Onsager's bound for 70 line charges in an anisotropic harmonic trap

70 classical line charges (or point vortices) move in a plane: 50 of kind A (charge q = 1) and 20 of kind B (charge q = 8). A pair at distance r has the energy −qq′ ln r, and the trap gives each particle q(x² + 6y²)/2. Enclose the lowest energy E₀.

Bounds are rounded outwards (lower ones down, upper ones up). Gaps come from the printed bounds, and shares of the gap are rounded so that they add up.

Onsager's idea is to smear each charge over a disc of radius a. By Newton's theorem that can only lower the repulsions, and it adds the self-energy q²(1/8 − ½ ln a). The result is a charged fluid, whose energy is convex in its density, so it can't lie below the fluid's equilibrium.

The fluid. A uniform ellipse with charge Q = 210 and semi-axes X, Y has the inner field 2Q(x/X, y/Y)/(X + Y). To cancel the trap it needs X(X + Y) = 420 and Y(X + Y) = 70. So (X + Y)² = 490, X = 18.9737 and Y = 3.1623. Its energy is Q²[3/8 − ½ ln((X + Y)/2)] = 44100[3/8 − ¼ ln(245/2)] = −36471.924.

Smearing also raises a particle's trap energy by (7/8)qa². The two costs are least at a² = (2/7)q, when the disc has the fluid's density, and then total q²(3/8 − ½ ln a). The table uses the unrounded a.
kind | a | cost each | cost in all
A | 0.5345 | 0.68819 | 34.410
B | 1.5119 | 10.77314 | 215.463
Subtracting 249.873 gives E₀ ≥ −36721.80.

The best of 300 numerical descents gives −36721.80 ≤ E₀ ≤ −36719.02. Smearing adds 95.00 to each of its second moments Σqx², which the table compares with the fluid's.
axis | fluid's edge | farthest particle | fluid's moment | crystal's | smeared crystal's
x | 18.97 | 17.12 | 18900 | 18796 | 18891
y | 3.16 | 2.79 | 525.0 | 431.5 | 526.5

Overlapping discs account for 9.7% of the gap (uncertified, from unrounded values): 26 AA pairs within 1.07, the closest at 0.83 (0.8%); 75 AB pairs within 2.05, the closest at 1.80 (5.0%) and 18 BB pairs within 3.02, the closest at 2.67 (3.9%). The rest is the smeared crystal's energy above the fluid's. Relative to Σq² = 1330, the gap is 0.21%. Other shapes, each at its best size, do no better:
smearing | lower bound | gap
hollow rings | −36786.1 | 5.0%
Gaussian clouds | −36747.5 | 2.1%
discs of one radius, 1.345 | −36773.5 | 4.1%